⁶²Ni in the p3/2–f5/2–p1/2–g9/2 shell model with a Gaussian force, spin 4

⁶²Ni is modelled as six neutrons outside an inert ⁵⁶Ni core, in the finite basis of the orbits 1p3/2, 0f5/2, 1p1/2 and 0g9/2 at ε = 0, 0.8, 1.1 and 3.5 MeV. They interact only through the force v exp(−r₁₂²/b²), for oscillator orbitals of length b, with v = −24 MeV in spin singlets and −6 MeV in triplets. Bound E, the lowest of the 772 levels with spin I = 4 and either parity.

Bounds are rounded outwards (lower ones down, upper ones up). Gaps come from the printed numbers, and each set of other percentages is rounded to sum to 100%, counting any unlisted rest.

Some diagonal elements of the interaction V, in MeV:
p3/2–p3/2, J = 0, 2: −1.55, −0.61
p3/2–f5/2, J = 1…4: −0.30, −0.35, −0.23, −0.78
p3/2–p1/2, J = 1, 2: −0.22, −1.01
f5/2–f5/2, J = 0, 2, 4: −1.44, −0.64, −0.32
f5/2–p1/2, J = 2, 3: −0.69, −0.25
p1/2–p1/2, J = 0: −0.88
Between J = 0 pairs in p3/2, f5/2, p1/2, g9/2, V ≈ [−1.55, −0.44, −0.94, −0.57; −0.44, −1.44, −0.35, −0.92; −0.94, −0.35, −0.88, −0.36; −0.57, −0.92, −0.36, −1.52].

Average over all determinants of (p3/2)⁴ (f5/2)². Pair counts times means of the unrounded V are 6·(−0.7676) for p3/2–p3/2, 8·(−0.4681) for p3/2–f5/2 and 1·(−0.5026) for f5/2–f5/2. With Σε = 1.6, this centroid, taken without regard to spin, is −7.25.

H is the sum over 15 pairs of V + (ε₁ + ε₂)/5, whose lowest eigenvalues are at least −2.741 (J = 0⁺), −1.558 (J = 2⁺), −1.055 (J = 0⁺) and −0.704 (J = 4⁺). So E ≥ 15·(−2.741) ≥ −41.12. By Yang's bound one pair state holds at most 6·18/(2·22) = 27/11 pairs, so filling the multiplets gives E ≥ (27/11)·(−2.741) + (135/11)·(−1.558) + (3/11)·(−1.055) ≥ −26.14.

Minimizing ⟨H⟩ over two-body density matrices that obey necessary conditions gives a lower bound. Coupled to good angular momentum, the matrix has 65 entries, with ⟨I²⟩ = 20 (which fixes the spin only on average). D, Q and G require ⟨O†O⟩ ≥ 0 for O = aa, a†a† and a†a, and T1 and T2 require ⟨O†O + OO†⟩ ≥ 0 for a†a†a† and a†a†a, in blocks labelled by the rank and parity of O. Where a row's optimum clearly violates a block not yet imposed, one is named.
conditions | blocks, largest size | E ≥ | gap | violated eigenvalue | time
D | 13, 6 | −31.21 | 734% | G(1⁺): −2.6 | 20 ms
DQ | 26, 6 | −30.61 | 715% | G(1⁺): −2.0 | 50 ms
DG | 29, 9 | −9.22 | 44% | Q(0⁺): −0.10 | 70 ms
DQG | 42, 9 | −9.19 | 43% | T2(3/2⁻): −0.055 | 70 ms
+T1 | 63, 16 | −9.19 | 43% | T2(5/2⁻): −0.043 | 0.2 s
+T2 | 88, 50 | −8.87 | 33% | – | 1 s
From above, diagonalization in the better parity sector (2,215 states, 90 ms) gives −7.81. So −8.87 ≤ E ≤ −7.81 MeV, with the lower bound from the +T2 row, whose own certificate isn't printed. Gaps to that upper bound are shares of 3.19 MeV, the depth of V's lowest eigenvalue.

In the trial state, the DQG certificate's squares make up its gap of 1.38 MeV (G 89%, D 10%, Q 1%). Of its 16 G blocks, these matter most. Listed, from unrounded values, are the lowest eigenvalue at the DQ optimum, the MeV lost if the block is dropped, its squares' value in the trial state, and the main transitions in its leading square.
block | eigenvalue | loss | value | transitions
(1⁺) | −2.00 | 4.9 | 0.38 | 22% p3/2→p3/2, 20% p1/2→p3/2, 17% g9/2→g9/2
(2⁻) | −0.58 | 0.28 | 0.11 | 97% g9/2→f5/2
(3⁺) | −2.00 | 0.23 | 0.27 | 91% g9/2→g9/2, 5% f5/2→f5/2
(2⁺) | −2.00 | 0.16 | 0.34 | 37% f5/2→p3/2, 28% f5/2→p1/2, 20% p1/2→p3/2
(3⁻) | −0.36 | 0.078 | 0.07 | 62% g9/2→f5/2, 34% g9/2→p3/2
(4⁻) | −0.35 | 0.028 | 0.05 | 44% g9/2→f5/2, 28% g9/2→p1/2, 24% g9/2→p3/2

The orbits' occupations (uncertified), and the number of pairs in the fullest J = 0 state:
optimum | p3/2 | f5/2 | p1/2 | g9/2 | pairs
DQ | 2.00 | 1.87 | 1.00 | 1.13 | 10.88
DQG | 3.38 | 1.37 | 0.99 | 0.27 | 1.48
+T1 | 3.38 | 1.34 | 1.01 | 0.27 | 1.48
+T2 | 3.44 | 1.22 | 1.05 | 0.28 | 1.40
diagonalization | 3.52 | 2.06 | 0.39 | 0.03 | 1.07

The lowest level of each of these spins, with the same H, has these two lower bounds and upper bound:
I | DQG | +T2 | E ≤
0 | −9.78 | −9.67 | −9.65
2 | −9.63 | −9.46 | −8.58
4 | −9.19 | −8.87 | −7.81
6 | −8.45 | −7.91 | −6.27
8 | −7.38 | −6.58 | −4.60
10 | −5.96 | −4.87 | −3.51
Above the I = 0 level, I = 2 lies at 0.19 to 1.09, I = 4 lies at 0.78 to 1.86 and I = 6 lies at 1.74 to 3.40 MeV, and I = 8 and 10 lie above it too. A mixture of the I = 0 and 10 trial states has the same ⟨I²⟩ as I = 4 and an energy of at most −8.53, so no further positivity condition could lift that spin's bound above that energy.